Lower bounds from smaller clusters, for charges (−1, +2, +1, −1, −1) of masses (3, 1, 1, 1, 1)

Five point charges move in continuous three-dimensional space, with H = Σ pᵢ²/2mᵢ + Σᵢ<ⱼ qᵢqⱼ/rᵢⱼ and ħ = 1. Particles 1 to 5 have charges −1, +2, +1, −1, −1 and masses 3, 1, 1, 1, 1. E is the bottom of the spectrum, at zero total momentum, with identical particles symmetric in space. Labels such as 12 name groups of particles. Bound E by splitting H.

Bounds are rounded outwards (lower ones down, upper ones up). Gaps, and percentages of them, come from the printed numbers.

If H is split into pieces, E is at least the sum of their ground energies. An attraction −g/r with kinetic energy νk²/2, where the momentum k is conjugate to the separation, has the ground energy −g²/(2ν). An isolated pair has ν = 1/mᵢ + 1/mⱼ:
attracting pairs | g | ν | energy alone
12 | 2 | 4/3 | −1.5
13 | 1 | 4/3 | −0.375
24, 25 | 2 | 2 | −1
34, 35 | 1 | 2 | −0.25

Drop the repulsions (14, 15, 23, 45) and divide each particle's kinetic energy equally among its attractions. Rounded down, the pairs get ν₁₂ = ν₁₃ = 0.5; ν₂₄ = ν₂₅ = ν₃₄ = ν₃₅ = 5/6, so E ≥ −½[4/0.5 + 1/0.5 + 2 × 4/(5/6) + 2 × 1/(5/6)] = −11.0000. Better, particle 1 gives 0.7 to 12 and 0.3 to 13; 2 gives 0.73 to 12, 0.14 to 24 and 0.13 to 25; 3 gives 0.38 to 13, 0.31 to 34 and 0.31 to 35; 4 gives 0.83 to 24 and 0.17 to 34; 5 gives 0.83 to 25 and 0.17 to 35. Then ν₁₂ = 0.9633; ν₁₃ = ν₃₄ = ν₃₅ = 0.48; ν₂₄ = 0.97; ν₂₅ = 0.96, and E ≥ −½[4/0.9633 + 3 × 1/0.48 + 4/0.97 + 4/0.96] ≥ −9.3464.

At zero total momentum p₁ can be eliminated, and any combination Σcₙpₙ with cⱼ − cᵢ = 1 (and c₁ = 0) is conjugate to the separation of i and j. A semidefinite program picks
k₁₂ = p₂ + 0.332p₃ + 0.509p₄ + 0.509p₅, ν₁₂ = 1.083
k₁₃ = 0.182p₂ + p₃ + 0.306p₄ + 0.306p₅, ν₁₃ = 0.732
k₂₄ = −0.273p₂ + 0.126p₃ + 0.727p₄, ν₂₄ = 1.453
k₂₅ = −0.273p₂ + 0.126p₃ + 0.727p₅, ν₂₅ = 1.453
k₃₄ = 0.07p₂ − 0.502p₃ + 0.498p₄ − 0.019p₅, ν₃₄ = 0.861
k₃₅ = 0.07p₂ − 0.502p₃ − 0.019p₄ + 0.498p₅, ν₃₅ = 0.861
To three decimals, Σνk² is 1.332p₂² + 1.331p₃² + 1.331p₄² + 1.331p₅² + 0.665p₂·p₃ + 0.665p₂·p₄ + 0.665p₂·p₅ + 0.666p₃·p₄ + 0.666p₃·p₅ + 0.666p₄·p₅, and twice the kinetic energy is 1.333p₂² + 1.333p₃² + 1.333p₄² + 1.333p₅² + 0.667p₂·p₃ + 0.667p₂·p₄ + 0.667p₂·p₅ + 0.667p₃·p₄ + 0.667p₃·p₅ + 0.667p₄·p₅. Unrounded, the latter minus the former is positive semidefinite. So E ≥ −½[4/1.083 + 1/0.732 + 2 × 4/1.453 + 2 × 1/0.861] ≥ −6.4442.

A triple can also keep part of a repulsion. Each takes a positive part of the kinetic form, which fixes its three ν (rounded here, with their shares of the isolated values; the rest of each is spent in triples that lack that pair). Its energy is at least inf (hφ)/φ for its Hamiltonian h and any φ > 0 (Barta). Here log φ is a polynomial of 255 terms in compactified distances, and Bernstein expansions verify the infimum. With optimized shares:
123: potential −0.6/r₁₂ − 0.9/r₁₃ + 0.8/r₂₃, with ν₁₂ = 0.3764 (28%), ν₁₃ = 0.7883 (59%), ν₂₃ = 0.3063 (15%). Its pair 13 alone would have −0.5138, and the triple is above −0.51742.
124 (and likewise 125): potential −0.7/r₁₂ − 0.96/r₂₄ + 0.95/r₁₄, with ν₁₂ = 0.4556 (34%), ν₂₄ = 0.8229 (41%), ν₁₄ = 0.1281 (9.6%). Its pair 24 alone would have −0.5600, and the triple is above −0.56356.
245: potential −0.58/r₂₄ − 0.58/r₂₅ + 0.65/r₄₅, with ν₂₄ = 0.5208 (26%), ν₂₅ = 0.5208 (26%), ν₄₅ = 0.1526 (7.6%). Its pair 24 alone would have −0.3230, and the triple is above −0.32709.
134 (and likewise 135): potential −0.05/r₁₃ − 0.06/r₃₄ + 0.05/r₁₄, with ν₁₃ = 0.06789 (5.1%), ν₃₄ = 0.09113 (4.6%), ν₁₄ = 0.00292 (0.22%). Its pair 34 alone would have −0.01975, and the triple is above −0.02407.
345: potential −0.31/r₃₄ − 0.31/r₃₅ + 0.35/r₄₅, with ν₃₄ = 0.4230 (21%), ν₃₅ = 0.4230 (21%), ν₄₅ = 0.0153 (0.77%). Its pair 34 alone would have −0.1136, and the triple is above −0.11919.
234 (and likewise 235): potential −0.46/r₂₄ − 0.63/r₃₄ + 0.6/r₂₃, with ν₂₄ = 0.5096 (25%), ν₃₄ = 0.8392 (42%), ν₂₃ = 0.0608 (3.0%). Its pair 34 alone would have −0.2365, and the triple is above −0.23777.
So E ≥ −0.51742 − 2 × 0.56356 − 0.32709 − 2 × 0.02407 − 0.11919 − 2 × 0.23777 ≥ −2.6145.

From above, 300 correlated Gaussians give E ≤ −2.2136, in ball arithmetic. Relative to that energy:
pieces | E ≥ | gap | seconds
pairs, equal shares | −11.0000 | 397% | –
pairs, tuned shares | −9.3464 | 322% | –
pairs, mixed momenta | −6.4442 | 191% | 0.02
triples | −2.6145 | 18% | 120
Thus −2.6145 ≤ E ≤ −2.2136, from the row for triples. Triples close 91% of the gap that pairs leave.

The rest is uncertified. The triples' own trial energies add up to −2.5975, so up to about 4.2% of their gap comes from bounding them, and the rest from the splitting. With the repulsions dropped, the best triples would give about −6.26. In the Gaussian state the repulsion is 1.03 (14, 15), 0.690 (23) and 0.349 (45), or 49% of the pairs' gap of 4.2306. Each triple's mean in that state exceeds its bound. The last column is the loss, relative to |E|, of the best splitting without that triple and its copies.
triple | mean | excess, over all copies | loss without it
123 | −0.46983 | 0.04759 | 13%
124 (×2) | −0.50583 | 0.11546 | 46%
245 | −0.26455 | 0.06254 | 9.5%
134 (×2) | −0.00757 | 0.03300 | under 0.5%
345 | −0.07000 | 0.04919 | 2.6%
234 (×2) | −0.19121 | 0.09312 | 22%

The relaxations' optimal ⟨1/r⟩, beside the Gaussian state's:
pairs | coupling | pairs' optimum | triples' optimum | Gaussians
12 | −2 | 1.85 | 1.1 | 1.40
13 | −1 | 1.37 | 0.68 | 0.381
14, 15 | +1 | dropped | 0.37 | 0.516
23 | +2 | dropped | 0.32 | 0.345
24, 25 | −2 | 1.38 | 0.71 | 0.619
34, 35 | −1 | 1.16 | 0.53 | 0.426
45 | +1 | dropped | 0.27 | 0.349